Weighted clusters for the transverse-field Ising antiferromagnet on the square-kagome lattice with the diagonals of its squares, J = (1, 1, 1), h = 0.8

Spins 1/2 with Pauli matrices X, Y, Z sit on the infinite square-kagome lattice with the diagonals of its squares. Its 2D cell has six sites (A1 to A4, B1, B2), and B2(−1,0) is B2 shifted by (−1,0) cells. Each cell's 14 bonds form three symmetry classes:
class 1, J₁ = 1: A1–B1, A1–B2(−1,0), A2–B1(0,−1), A2–B2, A3–B1(0,−1), A3–B2(−1,0), A4–B1, A4–B2 (making a connected net)
class 2, J₂ = 1: A1–A3, A1–A4, A2–A3, A2–A4 (making squares)
class 3, J₃ = 1: A1–A2, A3–A4 (diagonals, making dimers)
H = Σ J ZᵢZⱼ − h Σ Xᵢ counts each bond once, with h = 0.8. Bound the ground-state energy per site, e.

Bounds are rounded outwards (lower ones down, upper ones up). Unless stated otherwise, gaps and percentages come from the printed numbers.

Let z₁, z₂, z₃ be the means of ⟨ZZ⟩ over each class and x(A), x(B) those of ⟨X⟩ over each letter's sites. Then e = (4/3)z₁ + (2/3)z₂ + (1/3)z₃ − (8/15)x(A) − (4/15)x(B). A site's X term anticommutes with its half of its bonds, of norm 2.5 at an A site and 2 at a B site. Their squares add, so e ≥ −(2/3)√(0.8² + 2.5²) − (1/3)√(0.8² + 2²) ≥ −2.4680.

Any state bounds e from above. These repeat a unit along the given cell vectors, perhaps with commuting or disjoint gates on top, so that interval arithmetic can evaluate them on the infinite lattice.
optimized unit | repeated by | e ≤
twelve unentangled spins | (1,1) (1,−1) | −1.2521
twelve spins with 28 commuting gates exp(−iθSᶻSᶻ), one a bond, in local axes | (1,1) (1,−1) | −1.2779
one 13-site and one 11-site cluster | (2,−2) (1,1) | −1.2740
one 13-site and one 11-site cluster joined by five 4-site gates | (2,−2) (1,1) | −1.2851

For Anderson's cluster bound, spread one cell's total couplings, 8 for z₁, 4 for z₂, 2 for z₃, −3.2 for x(A) and −1.6 for x(B), over the matching terms in a cluster, to make an operator W. Averaged over its symmetry copies, ⟨W⟩ = 6e in the ground state, so e ≥ λ/6 for its lowest eigenvalue λ. The weights can be tuned, and other terms added with weights that cancel over equivalent places, since neither changes that average. These are five of 37 clusters tried with tuned weights, each the best trade-off of bound and simplicity in its size range, except IV, picked as a weaker contrast:
I, A1 with its five neighbours: A1, A2, A3, A4, B1, B2(−1,0)
II, a tetrahedron with its four neighbours: A1, A2, A3, A4, B1, B2, B1(0,−1), B2(−1,0)
III, a tetrahedron with its four neighbours and two further sites: A1, A2, A3, A4, B1(0,−1), B1, B2, B2(−1,0), A1(0,−1), A4(0,−1)
IV, B1 with its four neighbours and six further sites: B1, A1, A4, A2(0,1), A3(0,1), A2, A3, A1(0,1), A4(0,1), B1(0,1), B1(0,−1)
V, a tetrahedron with its four neighbours and four further sites: A1, A2, A3, A4, B1(0,−1), B1, B2, B2(−1,0), A1(0,−1), A4(0,−1), A1(1,0), A4(−1,0)

The table has certified lower bounds on e, with the number of free weights in brackets. The gap is from a row's best bound to the best trial state's energy, relative to that energy's magnitude, 1.2851.
cluster | sites | bonds by class | equal weights | tuned weights | added pair terms | added three-site terms | gap | seconds
I | 6 | 4+4+2 | −1.5085 | −1.3508 (5) | −1.3408 (14) | −1.3406 (44) | 4.3% | 0.2
II | 8 | 8+4+2 | −1.3258 | none free | none free | none free | 3.2% | <0.1
III | 10 | 10+5+2 | −1.3720 | −1.3105 (11) | −1.3069 (40) | −1.3056 (203) | 1.6% | 44
IV | 11 | 8+8+4 | −1.7690 | −1.3329 (5) | −1.3098 (14) | −1.3085 (54) | 1.8% | 6
V | 12 | 12+5+2 | −1.4374 | −1.3092 (13) | −1.3052 (65) | not run | 1.6% | 42
On V, tuned weights close 84% of the gap from −1.4374 and added pair terms 2.6%. The 10 sites of III beat the 11 of IV by 0.0029.

Number the sites of III from 1 to 10. Each row's terms share its weight evenly.
for | terms | equal weight | mean in a ground state of that W | tuned weight
z₁ | 1–6, 4–6 | 1.6 | −0.540 | 1.27
z₁ | 1–8, 4–7 | 1.6 | −0.376 | 1.25
z₁ | 2–5, 3–5 | 1.6 | −0.551 | 2.92
z₁ | 2–7, 3–8 | 1.6 | −0.378 | 1.28
z₁ | 5–9, 5–10 | 1.6 | −0.362 | 1.28
z₂ | 1–3, 2–4 | 1.6 | −0.171 | 1.48
z₂ | 1–4 | 0.8 | 0.157 | 0.73
z₂ | 2–3 | 0.8 | 0.164 | 1.36
z₂ | 9–10 | 0.8 | −0.161 | 0.43
z₃ | 1–2, 3–4 | 2 | −0.810 | 2
x(A) | 1, 4 | −16/15 | 0.470 | −1.44
x(A) | 2, 3 | −16/15 | 0.468 | −1.76
x(A) | 9, 10 | −16/15 | 0.850 | 0
x(B) | 5 | −0.4 | 0.495 | −1.09
x(B) | 6 | −0.4 | 0.600 | −0.2
x(B) | 7, 8 | −0.8 | 0.736 | −0.31
Equal weights let z₁ be −0.551 on 2–5 but −0.362 on the equivalent 5–9. Tuning gives these two terms the weights 1.5 and 0.64, and both means become −0.447 in a mixture of the tuned W's lowest states. With these rounded weights, interval Cholesky factorization proves W ≥ −7.8627, so e ≥ −1.3105.

That optimum still tells apart operators that the lattice makes equivalent. Added terms equalize the sets (a), (b) and (c) in turn, each the best of up to four tried, using seven of the 29 further free weights.
set | added terms | mean just before its turn | weight
(a) | X₅X₆ | 0.471 | −0.125
(a) | X₇X₈ | 0.581 | 0.125
(b) | Y₁Y₃, Y₂Y₄ | 0.068 | −0.169
(b) | Y₁Y₄ | 0.062 | 0.014
(b) | Y₂Y₃ | 0.096 | 0.153
(b) | Y₉Y₁₀ | 0.278 | 0.002
(c) | Y₁Y₅, Y₄Y₅ | −0.029 | 0.112
(c) | Y₁Y₇, Y₄Y₈ | −0.063 | −0.057
(c) | Y₂Y₆, Y₃Y₆ | −0.040 | 0.015
(c) | Y₂Y₈, Y₃Y₇ | −0.062 | −0.07
The 16 earlier weights are now 1.31, 1.123, 3.129, 1.149, 1.289, 1.36, 0.734, 1.482, 0.424, 2, −1.405, −1.79, −0.005, −1.04, −0.143, −0.417. With this rounding, W ≥ −7.8480, so e ≥ −1.3080, a gain of 0.0025. With unrounded weights, the three steps bring 74%, 12% and 14% of the gain. The table's −1.3069 comes from a separate certificate, with all 40 free weights tuned to seven decimals.

The best lower bound is the table's entry for V with added pair terms, whose certificate isn't printed. So −1.3052 ≤ e ≤ −1.2851, which is 0.0330 to 0.0531 below the unentangled state's −1.2521. Diagonalizing 12 sites with periods (1,1) (1,−1) gives an uncertified −1.3010.
uncertified mean | optimum of cluster V | best trial state | difference × coefficient in e
z₁ | −0.4454 | −0.4501 | −0.0063
z₂ | −0.0155 | −0.0117 | 0.0025
z₃ | −0.7031 | −0.7411 | −0.0127
x(A) | 0.5740 | 0.5134 | 0.0323
x(B) | 0.6018 | 0.5859 | 0.0042
The last column adds up to 0.0200, which differs from cluster V's gap of 0.0201 owing to rounding.

Retuning cluster III, without added terms, at other values of h gives these bounds, beside some of its uncertified means:
h | e ≥ | x(A) | x(B)
0.2 | −1.0441 | 0.16 | 0.52
0.4 | −1.1113 | 0.33 | 0.53
0.6 | −1.2010 | 0.47 | 0.56
1 | −1.4370 | 0.67 | 0.68
1.2 | −1.5781 | 0.74 | 0.74
1.6 | −1.8939 | 0.84 | 0.83
Used as a trial state at another h, the original ground state has energy e + (−(2/3)x(A) − (1/3)x(B))(h − 0.8), which can't be below that row's bound. Since e ≤ −1.2851, h = 1.2 gives (2/3)x(A) + (1/3)x(B) ≤ (−1.5781 + 1.2851)/(−0.4) ≤ 0.733 and h = 0.4 gives (2/3)x(A) + (1/3)x(B) ≥ (−1.1113 + 1.2851)/0.4 ≥ 0.434.